Certifying the spin gap of an 11-site piece of the triangular lattice in the attractive Hubbard model

The sites, with one orbital each, lie on a triangular grid:

   1       2
 3   4   5   6   7
   8       9
10  11

The 15 nearest-neighbour bonds are 3–4–5–6–7, 10–11, 1–3, 1–4, 2–5, 2–6, 3–8, 4–8, 5–9, 6–9, 8–10 and 8–11. The Hamiltonian is H = −t Σ hᵢⱼ + U Σ nᵢ↑nᵢ↓, where hᵢⱼ = Σσ (c†ᵢσ cⱼσ + h.c.) hops along a bond. Here t = −1 and U = −2, so energies are in units of |t|.

For 10 electrons in this finite lattice model, E(S) is the lowest energy with total spin S. Which spin lies lowest, and by how much?

Bounds are rounded outwards (lower ones down, upper ones up). Gaps and percentages come from the rounded numbers.

The one-electron levels are −2.0895, −1.7412, −1.5616, −1, −0.6663, −0.4736, 0, 0.3730, 1.5158, 2.5616 and 3.0818, so 10 free electrons close a shell below a gap of 0.1927. Site by site, the frontier orbitals are (0.21, −0.24, −0.57, 0.43, 0.33, −0.17, 0.26, −0.26, −0.24, 0.16, 0.16) at −0.6663 and (0.71, 0.16, −0.01, −0.32, −0.16, 0.09, −0.19, −0.38, 0.16, 0.26, 0.26) at −0.4736. Lieb's theorem for attraction gives a singlet ground state, but not the size of the gap. The table has the first four of the six possible spins.

S | multiplets | free electrons | E(S) ≤ (Lanczos vector)
0 | 60,984 | −14.12 | −20.029
1 | 98,010 | −13.92 | −19.138
2 | 45,375 | −12.92 | −17.163
3 | 8,470 | −10.99 | −14.131

The trial states suggest Δ = E(1) − E(0) ≈ 0.891, but a positive lower bound on Δ needs a lower bound on E(1) above −20.029. We minimize ⟨H⟩ over moments for which ⟨A†B⟩ is a positive semidefinite matrix, and verify the dual solution in interval arithmetic. The sector enters as ⟨A†Z⟩ = 0 for Z = Σnᵢ − 10 and the total Sᶻ − S and S⁺, which annihilate a multiplet's top state. Moments are averaged over the four permutations of the sites that preserve H. Rung 0 draws A and B from 1, cᵢσ, nᵢ, nᵢ↑nᵢ↓, cᵢ↑cᵢ↓ and the spins Sᵢ, and each later rung adds a family, all together with adjoints, spin-rotated images and i ↔ j.

rung | added | moments | seconds | E(0) ≥ | E(1) ≥ | Δ ≥ | Δ ≤
0 | – | 282 and 515 | 0.2 | −24.118 | −21.925 | −1.896 | 4.980
1 | nᵢ↓cᵢ↑ on the 11 sites | 394 and 739 | 0.5 | −20.602 | −19.607 | 0.422 | 1.464
2 | c†ⱼ↓cᵢ↑cᵢ↓ on the 15 bonds | 945 and 1838 | 4.4 | −20.450 | −19.434 | 0.595 | 1.312
3 | nᵢcⱼ↑ on the 15 bonds | 1810 and 3549 | 17 | −20.162 | −19.229 | 0.800 | 1.024

Rung 1 is the first to prove Δ > 0, and the last bracket is 25% as wide as the expected gap. For the other spins, rung 0 without the condition on S⁺ gives E(S) ≥ −18.925 for all S ≥ 2. So the ground state is a singlet, and these bounds put every other spin at least 0.800 higher. The differences of each rung's two lower bounds, 0.995, 1.016 and 0.933 from rung 1 on, are only estimates. At rung 2, a rotation-invariant mixture with only ⟨S²⟩ ≥ 2 has 945 moments and gives E(1) ≥ −20.450, a loss of 1.016. Keeping Sᶻ = 1 but dropping the condition on S⁺ gives −19.434, with no loss at these digits.

Some uncertified moments at rung 3, beside the symmetry-averaged trial states', are:

moment | S = 0, optimum | S = 0, trial | S = 1, optimum | S = 1, trial
⟨Sᶻ₁⟩ | 0.000 | 0.000 | 0.197 | 0.217
⟨Sᶻ₂⟩ | 0.000 | 0.000 | 0.057 | 0.049
⟨Sᶻ₃⟩ | 0.000 | 0.000 | 0.139 | 0.141
⟨Sᶻ₄⟩ | 0.000 | 0.000 | 0.127 | 0.133
⟨Sᶻ₅⟩ | 0.000 | 0.000 | 0.108 | 0.112
⟨Sᶻ₆⟩ | 0.000 | 0.000 | 0.035 | 0.031
⟨Sᶻ₇⟩ | 0.000 | 0.000 | 0.033 | 0.027
⟨Sᶻ₈⟩ | 0.000 | 0.000 | 0.114 | 0.117
⟨h₁₃⟩ | −0.880 | −0.803 | −0.993 | −0.987
⟨h₁₄⟩ | −0.431 | −0.324 | −0.811 | −0.837
⟨h₂₅⟩ | −0.888 | −0.938 | −0.766 | −0.770
⟨h₂₆⟩ | −0.821 | −0.809 | −0.859 | −0.863
⟨h₃₄⟩ | −0.999 | −1.121 | −0.744 | −0.754
⟨h₃₈⟩ | −0.804 | −0.784 | −0.919 | −0.935
⟨h₄₅⟩ | −0.871 | −0.752 | −1.036 | −1.026
⟨h₄₈⟩ | −0.907 | −0.998 | −0.640 | −0.619
electrons per orbital at −1.0000 | 1.895 | 1.911 | 1.906 | 1.950
electrons per orbital at −0.6663 | 1.564 | 1.738 | 1.037 | 1.010
electrons per orbital at −0.4736 | 0.456 | 0.267 | 0.976 | 0.995
electrons per orbital at 0.0000 | 0.063 | 0.056 | 0.085 | 0.041

For other values of U the first rungs give these lower bounds on Δ.

U | E(0) ≤ | E(1) ≤ | difference | rung 1 | rung 2
−8 | −44.373 | −39.503 | 4.870 | 2.943 | 3.604
1 | −11.813 | −11.779 | 0.034 | −0.168 | −0.109
2 | −10.023 | −9.986 | 0.037 | −0.811 | −0.673
4 | −7.694 | −7.641 | 0.053 | −1.758 | −1.610
8 | −5.651 | −5.642 | 0.009 | −2.438 | −2.309
16 | −4.334 | −4.349 | −0.015 | −2.704 | −2.616